Sums of squares for a spin-½ chain of period two with YXY, YY and Z terms

Each cell n ∈ ℤ has two spins ½, with Pauli matrices (Xₙ, Yₙ, Zₙ) and (X′ₙ, Y′ₙ, Z′ₙ), and

H = Σₙ [−YₙX′ₙYₙ₊₁ + 0.5 YₙY′ₙ + 0.25 Z′ₙ − 0.5 Zₙ].

Bound the ground-state energy per cell, e, by writing H as a constant plus squares.

Bounds are rounded outwards (lower ones down, upper ones up), but values after ≈ are rounded to the nearest. Gaps come from the printed numbers, unless stated otherwise.

Term by term, e ≥ −2.25. Anticommuting terms do better: (−Y₁X′₁Y₂ + 0.5Y₁Y′₁ − 0.5Z₁)² = 1.5, which leaves 0.25Z′₁, so e ≥ −√1.5 − 0.25 ≥ −1.475.

A square A†A has a nonnegative mean, and a Pauli string's lies in [−1, 1]. Write ≃ for equality once summed over translates.
A = 6 − 2Z₁ + Z′₁ + 2Y₁Y′₁ − 4Y₁X′₁Y₂ has A†A = 61 − 24Z₁ + 12Z′₁ + 24Y₁Y′₁ − 4Z₁Z′₁ − 48Y₁X′₁Y₂.
The summand of H is then ≃ (1/48) A†A − 61/48 + (1/12) Z₁Z′₁, so e ≥ −61/48 − 1/12 = −65/48 ≈ −1.3542.

A better choice:
B = 3Y₂ − 2Y₁X′₁ + 2iX₂Z′₂ has B†B = 17 + 12Z₂Z′₂ − 12Y₁X′₁Y₂ ≃ 17 + 12Z₁Z′₁ − 12Y₁X′₁Y₂.
C = 10 − 4Z₁ − 4iY₂ + 2X₁X′₁ + 5iY₁X′₁ + 5Y₁Y′₁ − 7Y₁X′₁Y₂ has C†C = 235 − 100Z₁ + 50Z′₁ + 100Y₁Y′₁ − 20Z₁Z′₁ − 180Y₁X′₁Y₂.
The summand of H is then ≃ (1/120) B†B + (1/200) C†C − 79/60, so e ≥ −79/60 ≈ −1.3167.

Matrix-product states of bond dimension χ give e ≤ −1.2801 (χ = 2) and −1.28034 (χ = 4 to 32). From its unrounded means, the best has ⟨B†B⟩ = 0.27 and ⟨C†C⟩ = 6.8. With their weights these contribute 0.0023 + 0.0340 = 0.0363, which up to rounding is its excess over −79/60. The best product state found has −1.20936, which puts the correlation energy at about 0.07098. Gaps to −1.28034 below are fractions of that.

A semidefinite program finds the best squares built from all strings, of limited length, in a window of sites (ordered 1, 1′, 2, …), with leftover terms of H bounded by their size:

most factors | most sites spanned | window | strings | e ≥ | gap | time
1 | 1 | 4 | 13 | −1.902 | 876% | 0.01 s
1 | 1 | 12 | 37 | −1.902 | 876% | 0.02 s
2 | 2 | 4 | 40 | −1.300 | 28% | 0.03 s
2 | 2 | 10 | 112 | −1.2860 | 8.0% | 0.5 s
2 | 3 | 6 | 100 | −1.2823 | 2.8% | 0.3 s
3 | 3 | 4 | 112 | −1.298 | 25% | 0.1 s
3 | 3 | 6 | 208 | −1.28130 | 1.4% | 4 s
2 | 3 | 10 | 184 | −1.2817 | 1.9% | 4 s

So −1.28130 ≤ e ≤ −1.28034. The lower bound comes from the row (3, 3, 6), by a separate certificate that is not printed. The row (2, 3, 6) falls from −1.2823 to −1.2845 when the squares may not use Yₙ anywhere, −1.2834 without X′ₙYₙ₊₁, −1.2827 without YₙX′ₙ, −1.2825 without YₙY′ₙ, −1.2825 without Z′ₙYₙ₊₁, −1.2825 without YₙZ′ₙ and −1.2824 without YₙXₙ₊₁. Dropping Y′ₙYₙ₊₁ alone widens its unrounded gap by under 3%. Other strings, which it uses no more than these, were not tested.

uncertified mean | best row's optimum | trial state
YₙX′ₙYₙ₊₁ | 0.708 | 0.706
YₙY′ₙ | −0.446 | −0.451
Z′ₙ | −0.510 | −0.513
Zₙ | 0.445 | 0.441
ZₙZ′ₙ | −0.681 | −0.687